Bounds on the spin states of a square of two-orbital ions with 10 electrons

The cluster has eight orbitals and 10 electrons, with model parameters in eV:
- ions A, B, C and D: orbitals a and b at ε = 0, with b raised by 0.5; U = 1.5, J = 0.3
Each atom has Σ εᵢnᵢ + U Σ nᵢ↑nᵢ↓, plus Kanamori's (U − 5J/2)nᵢnⱼ − 2J Sᵢ·Sⱼ + J(c†ᵢ↑c†ᵢ↓cⱼ↓cⱼ↑ + h.c.) for each pair of its orbitals. The hopping −t Σσ (c†ᵢσ cⱼσ + h.c.) has t = 0.4 for A(a)–B(a), B(a)–C(a), C(a)–D(a) and A(a)–D(a); t = 0.1 for A(b)–B(b), B(b)–C(b), C(b)–D(b) and A(b)–D(b).

E(S) is this finite model's lowest energy with total spin S, measured from 9.2 eV, the rounded minimum without hopping. Which spin is lowest, and how much of the Hilbert space does a proof need?

Bounds are rounded outwards (lower ones down, upper ones up, after a tiny safety margin that can shift even round values). Unless stated otherwise, differences and percentages come from the printed numbers.

Write n(s) for an atom with n electrons and spin s. The atomic multiplets used below are
- A, B, C and D: 1(1/2) at 0 and 0.5; 2(1) at 1.1; 2(0) at 1.417 and 1.7; 3(1/2) at 3.5 and 4; 4(0) at 7

Sort the states of spin S into classes by the multiplet on each atom, merging classes that differ by a symmetry of the bond pattern. If a state's parts have lengths xₖ, then ⟨H⟩ ≥ Σ fₖxₖ² − 2Σ τₖₗxₖxₗ, where fₖ is class k's atomic energy and τₖₗ, for l < k, is the norm of the hopping between two classes. So this comparison matrix's lowest eigenvalue bounds E(S) from below. H also conserves the parity of the electron count in each of {A(a), B(a), C(a), D(a)} and {A(b), B(b), C(b), D(b)}, so each parity sector can have its own matrix, and E(S) is at least the least of their bounds. Numerically a lowest state lies in (even, even) for S = 0 and 3. There the matrix has 92 classes for S = 0 and four classes for S = 3, of which the table lists the main ones.

class | A B C D | f | τ to earlier rows, S = 0 | τ to earlier rows, S = 3 | x² at the bound, S = 0 | true weight
1 | 3(1/2) 2(1) 3(1/2) 2(1) | 0 | – | – | 0.238 | 0.283
2 | 3(1/2) 3(1/2) 2(1) 2(1) | 0 | 0.980 to 1 | 0.800 to 1 | 0.365 | 0.450
3 | 3(1/2) 2(1) 3(1/2) 2(0) | 0.6 | 0.693 to 2 | no such state | 0.109 | 0.072
4 | 3(1/2) 3(1/2) 2(1) 2(0) | 0.6 | 0.566 to 1, 0.566 to 3 | no such state | 0.111 | 0.052
5 | 3(1/2) 2(1) 3(1/2) 2(0) | 0.817 | 0.167 to 2, 0.0681 to 4 | no such state | 0.011 | 0.011
6 | 3(1/2) 3(1/2) 2(1) 2(0) | 0.817 | 0.193 to 1, 0.0964 to 3, 0.229 to 5 | no such state | 0.012 | 0.014
7 | 3(1/2) 2(0) 3(1/2) 2(0) | 1.2 | 0.693 to 4 | no such state | 0.013 | <10⁻⁵
8 | 3(1/2) 3(1/2) 2(0) 2(0) | 1.2 | 0.693 to 3, 0.566 to 7 | no such state | 0.024 | 0.018
9 | 3(1/2) 3(1/2) 2(0) 2(0) | 1.417 | 0.167 to 3, 0.346 to 5, 0.136 to 7 | no such state | 0.004 | 0.001
10 | 4(0) 2(1) 2(1) 2(0) | 1.417 | 0.193 to 2, 0.400 to 6 | no such state | 0.006 | 0.007
11 | 3(1/2) 3(1/2) 3(1/2) 1(1/2) | 3.5 + 3.5 + 3.5 + 0.5 − 9.2 = 1.8 | 0.938 to 2, 0.693 to 4, 0.490 to 8 | no such state | 0.067 | 0.069
12 | 3(1/2) 3(1/2) 3(1/2) 1(1/2) | 4 + 3.5 + 3.5 − 9.2 = 1.8 | 0.173 to 2, 0.141 to 4, 0.385 to 6, 0.100 to 8, 0.385 to 9 | no such state | 0.010 | 0.006
13 | 4(0) 2(1) 3(1/2) 1(1/2) | 2.4 | 0.200 to 1, 0.100 to 3, 0.385 to 5, 0.385 to 10, 0.400 to 12 | no such state | 0.005 | 0.005
14 | 4(0) 3(1/2) 2(1) 1(1/2) | 2.4 | 0.173 to 2, 0.0707 to 4, 0.385 to 6, 0.200 to 13 | no such state | 0.003 | 0.003
the rest | … | … | … | … | 0.022 | 0.009

With their entries unrounded, the whole matrices' lowest eigenvalues are at least −1.674 and −0.801. Next, keep all states below a cut in f. Alone they give an upper bound. Keeping their coupling to the rest, whose own block is replaced by floors from its comparison matrix, gives a lower bound. For S = 0 the cuts keep 102, 666 and 1140 of 1176 states. The last row is a verified diagonalization, and the others took 14 s in all.

method | E(0) | E(1) | E(2) | E(3)
classes by charge alone | ≥ −2.283 | ≥ −2.208 | ≥ −1.840 | ≥ −0.933
classes by multiplet | ≥ −1.674 | ≥ −1.686 | ≥ −1.443 | ≥ −0.801
classes by multiplet and parity | ≥ −1.674 | ≥ −1.686 | ≥ −1.443 | ≥ −0.801
cut at 1 eV | [−1.674, −1.037] | [−1.686, −1.017] | [−1.443, −0.995] | [−0.801, −0.799]
cut at 3 eV | [−1.276, −1.252] | [−1.245, −1.231] | [−1.184, −1.183] | [−0.801, −0.799]
cut at 6 eV | [−1.267, −1.266] | [−1.241, −1.240] | [−1.184, −1.183] | [−0.801, −0.799]
all states | [−1.2667, −1.2666] | [−1.2406, −1.2405] | [−1.1840, −1.1839] | [−0.8001, −0.7999]

For S = 0 the multiplet bound in the sector shown misses the last row's upper end by 0.4074 eV, or 32% of |E(0)|, which measures the gain from hopping. Making the true state's couplings between classes all negative accounts for 2% of the unrounded slack; that part is interference around loops of classes. The ground state is a singlet, and the triplet is 26.0 to 26.2 meV higher. Given its upper bound, the rows down to the cut at 3 eV already exclude the other spins shown. Comparing the bounds by multiplet and parity with each other would wrongly favour S = 1.

With every hopping scaled, the bound by multiplet and parity and a numerical eigenvector give these brackets.

factor | E(0) | E(1) | E(2) | E(3) | width/|E(0)|
0.25 | [−0.304, −0.266] | [−0.295, −0.255] | [−0.276, −0.249] | [−0.20001, −0.19999] | 14%
0.5 | [−0.704, −0.569] | [−0.696, −0.551] | [−0.624, −0.531] | [−0.40001, −0.39999] | 24%
1.5 | [−2.769, −2.090] | [−2.899, −2.040] | [−2.354, −1.908] | [−1.20001, −1.19999] | 32%
2 | [−4.063, −2.966] | [−4.359, −2.895] | [−3.515, −2.665] | [−1.60001, −1.59999] | 37%